Where Temple's bound loses for ¹Σg⁺, ³Σu⁺ and ¹Σu⁺ in Li₄¹⁰⁺ (line with spacings R, 3R/2 and R, R = 0.8 bohr)

Two electrons move in the continuum around fixed nuclei: Li(1), Li(2), Li(3) and Li(4) lie on a line in that order, with spacings R, 3R/2 and R, where R = 0.8. In atomic units Ĥ = h₁ + h₂ + 1/r₁₂, with h = −∇²/2 − 3/r_Li(1) − 3/r_Li(2) − 3/r_Li(3) − 3/r_Li(4). Energies omit the nuclear repulsion, 2·9/0.8 + 9/1.2 + 2·9/2 + 9/2.8 ≈ 42.214. The point group is D∞h, of whose rotations about the z axis only multiples of 45° are used to sort the states. In each of the sectors ¹Σg⁺ (totally symmetric), ³Σu⁺ (transforming like z) and ¹Σu⁺, the levels are E₀ ≤ E₁ ≤ …, with each multiplet counted once. How is a trial function's residual spread over kinetic energy, and what does weighting it gain?

Bounds are rounded outwards (lower ones and ρ down, upper ones up), and gaps and percentages come from the printed numbers. Gaps, w and w·m are rounded up, and shares of ‖r‖² down.

Certified lower bounds on the levels of h include −12.776 (1σg), −12.252 (1σu), −9.838 (2σg) and −8.956 (2σu). Their sums bound the levels of Ĥ, as the repulsion is positive. Bazley's projection, 1/r₁₂ ≥ (Q r₁₂ Q)⁻¹ with Q spanned by the pairs of 26 orbitals, restores part of it:

sector | some low configurations without repulsion | Bazley's E₀ ≥ | Bazley's E₁ ≥
¹Σg⁺ | (1σg)² −25.552, (1σu)² −24.504, 1σg 2σg −22.614 | −24.595 | −23.266
³Σu⁺ | 1σg 1σu −25.028, 1σu 2σg −22.090, 1σg 2σu −21.732 | −24.393 | −21.384
¹Σu⁺ | 1σg 1σu −25.028, 1σu 2σg −22.090, 1σg 2σu −21.732 | −23.506 | −21.343

For a normalized ψ of K symmetrized correlated Gaussians, λ = ⟨Ĥ⟩ is an upper bound and r = (Ĥ − λ)ψ is the residual. If λ < ρ ≤ E₁, then (Ĥ − E₀)(Ĥ − ρ) ≥ 0, which gives Temple's E₀ ≥ λ − ‖r‖²/(ρ − λ). Even with half its kinetic energy, h is certified to stay above −21. So with T the electrons' kinetic energy and any s > 0, Ĥ + c ≥ (T + s)/2 for c = 42 + s/2. Dividing the product by Ĥ + c discounts the residual's short wavelengths, and gives the weighted bound E₀ ≥ λ − μ(ρ + c)/(ρ − λ) for a certified μ ≥ 2⟨r|(T + s)⁻¹|r⟩. Both norms are rounded up far enough to cover the rounding of λ.

Both norms come from m(t) = ⟨r|exp(−tT)|r⟩, in which kinetic energies above about 1/t are damped: ‖r‖² = m(0), and μ must be at least 2∫exp(−st)m(t)dt over t > 0. That integrand is convex, so trapezoids overestimate it, and any μ ≥ Σ w·m will do. The weight w is exp(−st) times the lengths of the intervals beside t, with 2/s for the unbounded one. Each sector's first table has m for several bases, and that sum for the largest, all rounded up. Its second compares some smaller bases' gaps with their error, estimated by the height δ of their λ above the best one.

¹Σg⁺ has ρ = −23.266, s = 10 and c = 47:

t | m, K = 16 | m, K = 64 | m, K = 256 | w | w·m
0 | 24.4 | 5.17 | 0.763 | 1.00×10⁻⁶ | 7.63×10⁻⁷
1×10⁻⁶ | not computed | not computed | 0.0939 | 5.00×10⁻⁶ | 4.70×10⁻⁷
5×10⁻⁶ | not computed | not computed | 0.0285 | 1.90×10⁻⁵ | 5.42×10⁻⁷
2×10⁻⁵ | not computed | 1.21 | 0.0102 | 9.50×10⁻⁵ | 9.69×10⁻⁷
0.0001 | 13.1 | 0.404 | 0.00303 | 0.000480 | 1.46×10⁻⁶
0.0005 | 5.90 | 0.129 | 0.000883 | 0.00190 | 1.68×10⁻⁶
0.002 | 1.99 | 0.0453 | 0.000307 | 0.00932 | 2.87×10⁻⁶
0.01 | 0.480 | 0.0112 | 7.11×10⁻⁵ | 0.0435 | 3.10×10⁻⁶
0.05 | 0.0806 | 0.00138 | 7.83×10⁻⁶ | 0.116 | 9.09×10⁻⁷
0.2 | 0.00820 | 0.000129 | 6.13×10⁻⁷ | 0.0474 | 2.91×10⁻⁸

The sum is at most 1.28×10⁻⁵. With μ = 1.28×10⁻⁵ and λ = −24.555585 the gap is 1.28×10⁻⁵·23.734/1.289585 ≤ 0.000236, against Temple's 0.763/1.289585 ≤ 0.592. So E₀ ∈ [−24.555821, −24.555585].

K | λ | δ | ‖r‖² | μ | Temple gap/δ | weighted gap/δ
2 | −23.672 | 0.884 | 58.2 | 1.31 | 162 | 87
4 | −24.185 | 0.371 | 48.3 | 0.525 | 142 | 37
8 | −24.426 | 0.130 | 35.4 | 0.227 | 235 | 36
16 | −24.521 | 0.0346 | 24.4 | 0.0691 | 562 | 38

³Σu⁺ has ρ = −21.384, s = 10 and c = 47:

t | m, K = 16 | m, K = 64 | m, K = 256 | w | w·m
0 | 20.4 | 3.76 | 0.543 | 1.00×10⁻⁶ | 5.43×10⁻⁷
1×10⁻⁶ | not computed | not computed | 0.0332 | 5.00×10⁻⁶ | 1.66×10⁻⁷
5×10⁻⁶ | not computed | not computed | 0.0101 | 1.90×10⁻⁵ | 1.92×10⁻⁷
2×10⁻⁵ | not computed | 0.503 | 0.00376 | 9.50×10⁻⁵ | 3.58×10⁻⁷
0.0001 | 8.87 | 0.176 | 0.00126 | 0.000480 | 6.05×10⁻⁷
0.0005 | 3.22 | 0.0507 | 0.000407 | 0.00190 | 7.74×10⁻⁷
0.002 | 0.986 | 0.0170 | 0.000149 | 0.00932 | 1.39×10⁻⁶
0.01 | 0.244 | 0.00409 | 3.34×10⁻⁵ | 0.0435 | 1.46×10⁻⁶
0.05 | 0.0353 | 0.000456 | 3.32×10⁻⁶ | 0.116 | 3.86×10⁻⁷
0.2 | 0.00281 | 3.85×10⁻⁵ | 2.63×10⁻⁷ | 0.0474 | 1.25×10⁻⁸

The sum is at most 5.89×10⁻⁶. With μ = 5.89×10⁻⁶ and λ = −24.3804790 the gap is 5.89×10⁻⁶·25.616/2.9964790 ≤ 0.0000504, against Temple's 0.543/2.9964790 ≤ 0.182. So E₀ ∈ [−24.3805294, −24.3804790].

K | λ | δ | ‖r‖² | μ | Temple gap/δ | weighted gap/δ
4 | −24.114 | 0.266 | 41.2 | 0.402 | 57 | 14
8 | −24.301 | 0.0795 | 32.3 | 0.146 | 139 | 16
16 | −24.363 | 0.0175 | 20.4 | 0.0365 | 391 | 18
32 | −24.3779 | 0.00258 | 9.15 | 0.00630 | 1185 | 21
64 | −24.38021 | 0.000269 | 3.76 | 0.000696 | 4665 | 22

¹Σu⁺ has ρ = −21.343, s = 10 and c = 47:

t | m, K = 16 | m, K = 64 | m, K = 256 | w | w·m
0 | 21.8 | 5.12 | 0.645 | 1.00×10⁻⁶ | 6.45×10⁻⁷
1×10⁻⁶ | not computed | not computed | 0.0779 | 5.00×10⁻⁶ | 3.90×10⁻⁷
5×10⁻⁶ | not computed | not computed | 0.0270 | 1.90×10⁻⁵ | 5.13×10⁻⁷
2×10⁻⁵ | not computed | 1.23 | 0.0103 | 9.50×10⁻⁵ | 9.79×10⁻⁷
0.0001 | 11.0 | 0.422 | 0.00323 | 0.000480 | 1.56×10⁻⁶
0.0005 | 4.89 | 0.121 | 0.000998 | 0.00190 | 1.90×10⁻⁶
0.002 | 1.90 | 0.0408 | 0.000357 | 0.00932 | 3.33×10⁻⁶
0.01 | 0.472 | 0.0100 | 8.49×10⁻⁵ | 0.0435 | 3.70×10⁻⁶
0.05 | 0.0726 | 0.00131 | 8.09×10⁻⁶ | 0.116 | 9.39×10⁻⁷
0.2 | 0.00868 | 0.000134 | 5.22×10⁻⁷ | 0.0474 | 2.48×10⁻⁸

The sum is at most 1.40×10⁻⁵. With μ = 1.40×10⁻⁵ and λ = −23.333450 the gap is 1.40×10⁻⁵·25.657/1.990450 ≤ 0.000181, against Temple's 0.645/1.990450 ≤ 0.325. So E₀ ∈ [−23.333631, −23.333450].

K | λ | δ | ‖r‖² | μ | Temple gap/δ | weighted gap/δ
1 | −21.815 | 1.52 | 52.3 | 1.84 | 73 | 66
2 | −22.573 | 0.760 | 49.4 | 0.982 | 53 | 27
4 | −23.026 | 0.307 | 40.0 | 0.418 | 77 | 21
8 | −23.224 | 0.109 | 30.6 | 0.179 | 149 | 22
16 | −23.302 | 0.0315 | 21.8 | 0.0639 | 353 | 27

At most 2.72 m(t) of ‖r‖² can lie at kinetic energies T < 1/t, so the rest lies higher. That share is shown for the largest basis, using a lower bound on its ‖r‖². The table also gives the factors by which the error and the two norms fall as K grows, and the enclosure's width relative to the ionization energy (the ion's ground energy, from a separate trial function, less this level's upper bound: −12.773 + 24.555 = 11.782 for ¹Σg⁺, −12.773 + 24.380 = 11.607 for ³Σu⁺, −12.773 + 23.333 = 10.560 for ¹Σu⁺).

sector | share of ‖r‖² | K | δ falls by | μ by | ‖r‖² by | width | seconds for the largest basis
¹Σg⁺ | 1 − 2.72·0.0285/0.761 ≥ 89% at T > 200000 | 4 → 16 | 11 | 7.6 | 2.0 | 0.0020% | 53
³Σu⁺ | 1 − 2.72·0.0332/0.542 ≥ 83% at T > 1000000 | 16 → 64 | 65 | 52 | 5.4 | 0.00043% | 50
¹Σu⁺ | 1 − 2.72·0.0270/0.643 ≥ 88% at T > 200000 | 4 → 16 | 9.7 | 6.5 | 1.8 | 0.0017% | 54